A quantum dot of 21 unit cubes in three layers

Layer 1:
· · A · ·
· · B C ·
· D · · ·
· · · · ·

Layer 2:
· E · · ·
· F G H I
J K L M ·
N O P · ·

Layer 3:
· · · · ·
· Q R · ·
· · S T ·
· · U · ·

Layers are stacked along z, with x to the right and y up the page. Bound the lowest eigenvalue λ of the continuum −∇² in the union of A to U, with ψ = 0 on its surface. Then bound the probabilities of some well-occupied cubes.

Bounds, including those on probabilities, are rounded outwards (lower ones down, upper ones up). Gaps and the probabilities' ranges come from the printed bounds.

Enlarging the dot lowers λ, so the enclosing 5×4×3 box gives λ ≥ π²(1/25 + 1/16 + 1/9) ≥ 2.108. The ball of the same volume 21, with a radius just under 1.7115, lies lower too (Faber–Krahn), so λ ≥ π²/1.7115² ≥ 3.369. Along a wall-to-wall chord of length ℓ, the kinetic energy is at least π²/ℓ² per unit probability. Summed over the axis-parallel chords through a point, 1/ℓ² is 1/16 + 1/9 + 1/9 = 41/144 in G; 1/16 + 1/16 + 1/4 = 3/8 in F and K; 1/16 + 1/9 + 1/4 = 61/144 in L; 1/9 + 1/9 + 1/4 = 17/36 in P and R; 1/16 + 1/4 + 1/4 = 9/16 in H and M; 1/9 + 1/4 + 1/4 = 11/18 in B and S; and no less in A, C, D, E, I, J, N, O, Q, T and U. So λ ≥ 41π²/144 ≥ 2.810.

A plane section, which costs at least its own lowest level (certified separately), can replace two of the chords. Each cube then pays for its section and for the chord normal to it.

normal | sections and their lower bounds | a cheapest cube | λ ≥
x | ABGLPRSU 3.47; DEFKOQ 7.26; CHMT 8.58; JN 12.33; I 19.73 | G: 3.47 + π²/16 | 4.08
y | BCFGHIQR 3.60; DJKLMST 4.65; NOPU 9.35; A, E 19.73 | F: 3.60 + π²/16 | 4.21
z | EFGHIJKLMNOP 2.26; QRSTU 7.68; ABC 9.58; D 19.73 | G: 2.26 + π²/9 | 3.35

The inscribed 3×2×1 box FGHKLM gives λ ≤ 49π²/36 ≤ 13.44. A better trial state mixes the normalized ground states of four boxes, each extended by zero: u₁ on FGHKLM (3×2×1, level 13.44), u₂ on GLPRSU (1×3×2, level 13.44), u₃ on JKLNOP (3×2×1, level 13.44) and u₄ on LMST (2×1×2, level 14.81). Where they overlap, (∫uᵢuⱼ, ∫∇uᵢ·∇uⱼ) is (0.348, 1.63) for u₁u₂; (0.193, 1.46) for u₁u₃; (0.291, 1.77) for u₁u₄; (0.174, 0.812) for u₂u₃; (0.429, 2.60) for u₂u₄; (0.0671, 0.0973) for u₃u₄. These are rounded to the safe side, and ψ = 9u₁ + 10u₂ + 5u₃ + 7u₄ has ∫ψ² ≥ 453.833 and ∫|∇ψ|² ≤ 4594.161, so λ ≤ 10.13.

Hersch's method gives each shared face its own number p, and adds p∫ψ² over that face to the energy on one side and −p∫ψ² on the other, which changes nothing in total. Each cube then separates into intervals with these Robin coefficients at their ends (∞ at walls), and λ is at least the lowest cube's level. The table gives each interval's two coefficients and its ground state, with rounded constants and coordinates measured within the cube, and adds up the exact levels, each rounded down.

cube | x ends: ground state | y | z | level ≥
A | (∞, ∞): sin(πx) | (−3.6, ∞): sinh(3.59(1−y)) | (∞, ∞): sin(πz) | 9.86 − 12.93 + 9.86 = 6.79
B | (∞, 0.8): sin(1.96x) | (∞, 3.6): sin(2.53y) | (∞, −1.9): sinh(1.80z) | 3.83 + 6.39 − 3.24 = 6.98
C | (−0.8, ∞): sin(0.759(1−x)) | (∞, ∞): sin(πy) | (∞, −2): sinh(1.92z) | 0.57 + 9.86 − 3.67 = 6.76
D | (∞, ∞): sin(πx) | (∞, ∞): sin(πy) | (∞, −3.6): sinh(3.59z) | 9.86 + 9.86 − 12.93 = 6.79
E | (∞, ∞): sin(πx) | (−3.6, ∞): sinh(3.59(1−y)) | (∞, ∞): sin(πz) | 9.86 − 12.93 + 9.86 = 6.79
F | (∞, −0.8): sin(0.759x) | (−0.1, 3.6): sin(1.17(1−y) + 0.31) | (∞, 1.4): sin(2.15z) | 0.57 + 1.37 + 4.61 = 6.55
G | (0.8, 1.1): cos(1.27x − 0.56) | (0.2, ∞): sin(1.69(1−y)) | (1.9, 0.9): cos(1.46z − 0.91) | 1.62 + 2.85 + 2.14 = 6.61
H | (−1.1, 3.6): sinh(0.903(1−x) + 0.26) | (−0.1, ∞): sin(1.50(1−y)) | (2, ∞): sin(2.29(1−z)) | −0.82 + 2.26 + 5.23 = 6.67
I | (−3.6, ∞): sinh(3.59(1−x)) | (∞, ∞): sin(πy) | (∞, ∞): sin(πz) | −12.93 + 9.86 + 9.86 = 6.79
J | (∞, −2.8): sinh(2.78x) | (1.5, ∞): sin(2.17(1−y)) | (∞, ∞): sin(πz) | −7.72 + 4.72 + 9.86 = 6.86
K | (2.8, −1.1): sinh(0.948x + 0.35) | (1.4, 0.1): cos(1.03y − 0.94) | (3.6, ∞): sin(2.53(1−z)) | −0.90 + 1.06 + 6.39 = 6.55
L | (1.1, 1): cos(1.33x − 0.69) | (1.6, −0.2): sin(0.851y + 0.49) | (∞, 1): sin(2.03z) | 1.77 + 0.72 + 4.11 = 6.60
M | (−1, ∞): (1−x) | (∞, 0.1): sin(1.63y) | (∞, 1): sin(2.03z) | 2.66 + 4.11 = 6.77
N | (∞, −1.4): sinh(1.14x) | (∞, −1.5): sinh(1.29y) | (∞, ∞): sin(πz) | −1.31 − 1.66 + 9.86 = 6.89
O | (1.4, −1.4): exp(1.4x) | (∞, −1.4): sinh(1.14y) | (∞, ∞): sin(πz) | −1.96 − 1.31 + 9.86 = 6.59
P | (1.4, ∞): sin(2.15(1−x)) | (∞, −1.6): sinh(1.43y) | (∞, 1): sin(2.03z) | 4.61 − 2.04 + 4.11 = 6.68
Q | (∞, −1.5): sinh(1.29x) | (∞, ∞): sin(πy) | (−1.4, ∞): sinh(1.14(1−z)) | −1.66 + 9.86 − 1.31 = 6.89
R | (1.5, ∞): sin(2.17(1−x)) | (−0.3, ∞): sin(1.35(1−y)) | (−0.9, ∞): sin(0.542(1−z)) | 4.72 + 1.82 + 0.29 = 6.83
S | (∞, 1.9): sin(2.27x) | (1.9, 0.3): sin(1.23y + 0.58) | (−1, ∞): (1−z) | 5.14 + 1.52 = 6.66
T | (−1.9, ∞): sinh(1.80(1−x)) | (∞, ∞): sin(πy) | (−1, ∞): (1−z) | −3.24 + 9.86 = 6.62
U | (∞, ∞): sin(πx) | (∞, −1.9): sinh(1.80y) | (−1, ∞): (1−z) | 9.86 − 3.24 = 6.62

Hence λ ≥ 6.55, set by F and K, which beats the planes' 4.21. Subdividing tightens this. Each row below uses the optimal p on its grid for the lower bound, and Rayleigh–Ritz with piecewise triquadratic functions for the upper one. Graded parts grow as 1:3:5 from both ends.

parts per side | numbers p | functions | lower | upper | gap/upper | time
1 | 29 | 59 | 6.66 | 8.30 | 20% | 9 ms
2 equal | 368 | 855 | 7.12 | 8.09 | 12% | 40 ms
4 equal | 3488 | 8687 | 7.51 | 7.99 | 6.0% | 0.6 s
4 graded | 3488 | 8687 | 7.63 | 7.95 | 4.0% | 0.6 s
6 graded | 12384 | 31559 | 7.76 | 7.93 | 2.1% | 9.6 s

Add a potential ±v where the ground state has probability P. As a trial state it gives λ(±v) ≤ λ ± vP, so with λ ≤ 7.93, Hersch's lower bounds on λ(+v) and λ(−v) confine P.

place | v | λ(+v) ≥ | λ(−v) ≥ | proved range of P | best trial state
L | 5 | 8.68 | 5.77 | 15.0% to 43.2% | 29.0%
G | 5 | 8.37 | 6.01 | 8.8% to 38.4% | 22.3%
S | 5 | 8.02 | 6.72 | 1.8% to 24.2% | 11.3%